The lowest band of a two-dimensional electron in a reversing magnetic field

H = −∂²/∂x² + (−i∂/∂y − A(x))² acts in the continuum plane. The field B = A′ is −1 for x < 0, 2 for 0 < x < 2 and 1 for x > 2, and A(0) = 0. Enclose E, the bottom of the spectrum.

Bounds are rounded outwards (lower ones down, upper ones up), and the least values of G and the parabolas' minima are rounded down. Gaps come from the printed numbers.

Here A = −x, 2x and x + 2 in turn. For ψ = e^(iky)f(x), the potential for f is (A − k)², with lowest level E(k). The commutator of the two velocities gives H ≥ B ≥ −1. Dropping the field altogether gives 0.

From above, take f = 6 − x − x² on −3 < x < 2, and 0 elsewhere.
x | ∫f² | ∫f′² | ∫Af² | ∫A²f²
−3 to 0 | 711/10 | 21 | 1431/20 | 3564/35
0 to 2 | 496/15 | 62/3 | 584/15 | 7232/105
The best k is ⟨A⟩ ≈ 1.06064, with energy 0.4000 + 1.6388 − 1.1250, so E ≤ 0.914.

At k = 0.9, for any continuous F, expanding ∫(f′ + Ff)² ≥ 0 bounds E(k) by the least of G = F′ − F² + (A − 0.9)².
x | F | G | least
below −2 | 0.6 + 0.9x | 1.35 + 0.72x + 0.19x² | 0.670
−2 to −1.75 | 0.64 + 0.92x | 1.3204 + 0.6224x + 0.1536x² | 0.690
−1.75 to −1.5 | 0.57 + 0.88x | 1.3651 + 0.7968x + 0.2256x² | 0.661
−1.5 to −1.25 | 0.57 + 0.88x | 1.3651 + 0.7968x + 0.2256x² | 0.677
−1.25 to −1 | 0.52 + 0.84x | 1.3796 + 0.9264x + 0.2944x² | 0.681
−1 to −0.75 | 0.44 + 0.76x | 1.3764 + 1.1312x + 0.4224x² | 0.667
−0.75 to −0.5 | 0.38 + 0.68x | 1.3456 + 1.2832x + 0.5376x² | 0.685
−0.5 to −0.25 | 0.3 + 0.52x | 1.24 + 1.488x + 0.7296x² | 0.678
−0.25 to 0 | 0.24 + 0.28x | 1.0324 + 1.6656x + 0.9216x² | 0.673
0 to 0.25 | 0.24 + 0.68x | 1.4324 − 3.9264x + 3.5376x² | 0.671
0.25 to 0.5 | 0.13 + 1.12x | 1.9131 − 3.8912x + 2.7456x² | 0.653
0.5 to 0.75 | 0.01 + 1.36x | 2.1699 − 3.6272x + 2.1504x² | 0.659
0.75 to 1 | −0.02 + 1.4x | 2.2096 − 3.544x + 2.04x² | 0.670
1 to 1.25 | 0.02 + 1.36x | 2.1696 − 3.6544x + 2.1504x² | 0.665
1.25 to 1.5 | 0.37 + 1.08x | 1.7531 − 4.3992x + 2.8336x² | 0.681
1.5 to 1.75 | 1.63 + 0.24x | −1.6069 − 4.3824x + 3.9424x² | 0.689
1.75 to 2 | 5.34 − 1.88x | −29.5856 + 16.4784x + 0.4656x² | 0.677
above 2 | −0.42 + x | 2.0336 + 3.04x | 8.113
So E(0.9) ≥ 0.653, against an uncertified estimate of 0.783.

Outside −2.5 ≤ k ≤ 6.5, |A − k| ≥ 2.5 for 0 ≤ x ≤ 2. Any zero of A − k then has 2.5 magnetic lengths of uniform field on each side. Cut out with Neumann ends, that oscillator starts above 0.98|B|, and the potential is higher everywhere else, so E(k) ≥ 0.98. In between, E(k) − k² is a minimum of functions linear in k, so it's concave and lies above its chords. Fine step potentials bound E(k) at each node:
k | E(k) ≥ | parabola below E back to the last node (rounded) | its minimum
−2.5 | 10.258 | – | –
0.3 | 1.033 | k² − 1.0946k + 1.2714 | 1.033 at 0.3
0.8 | 0.792 | k² − 1.5820k + 1.4176 | 0.791 at 0.79
0.92 | 0.782 | k² − 1.8033k + 1.5947 | 0.781 at 0.90
1 | 0.784 | k² − 1.8950k + 1.6790 | 0.781 at 0.948
1.3 | 0.834 | k² − 2.1333k + 1.9173 | 0.779 at 1.07
1.9 | 0.969 | k² − 2.9750k + 3.0115 | 0.798 at 1.49
2.4 | 0.997 | k² − 4.2440k + 5.4226 | 0.919 at 2.12
3 | 0.999 | k² − 5.3967k + 8.1890 | 0.907 at 2.70
3.8 | 0.999 | k² − 6.8000k + 12.3990 | 0.839 at 3.40
4.7 | 0.999 | k² − 8.5000k + 18.8590 | 0.796 at 4.25
5.6 | 0.999 | k² − 10.3000k + 27.3190 | 0.796 at 5.15
6.5 | 0.999 | k² − 12.1000k + 37.3990 | 0.796 at 6.05
The weakest stretch, 1 to 1.3, gives E ≥ 0.779.

Finite elements at k = 0.94 give E ≤ 0.78240. Adding nodes where the bound is weakest, with each E(k) bounded to five places:
nodes | weakest k | lower | gap/max abs(B) | seconds
2 | 2.51 | −15 | 7.9 | 0.8
4 | 4.75 | −2.1 | 1.4 | 1
7 | 3.85 | 0.27 | 0.26 | 2
11 | 0.83 | 0.754 | 0.014 | 3
16 | 0.94 | 0.78220 | 1.0e-4 | 5
17 | 0.94 | 0.78229 | 5.5e-5 | 5
With 17 nodes, the parabolas stay above the unrounded upper bound outside [0.92, 1], so any minimizing k lies there.

At k = 0.94, ⟨x⟩ ≈ −0.59, ⟨(A − k)²⟩ ≈ 0.392 and E″ ≈ 1.0, and the regions hold 0.7552, 0.2446 and 1.3e-4 of the state (uncertified). The band dips at least 0.217 below the bulk Landau level 1.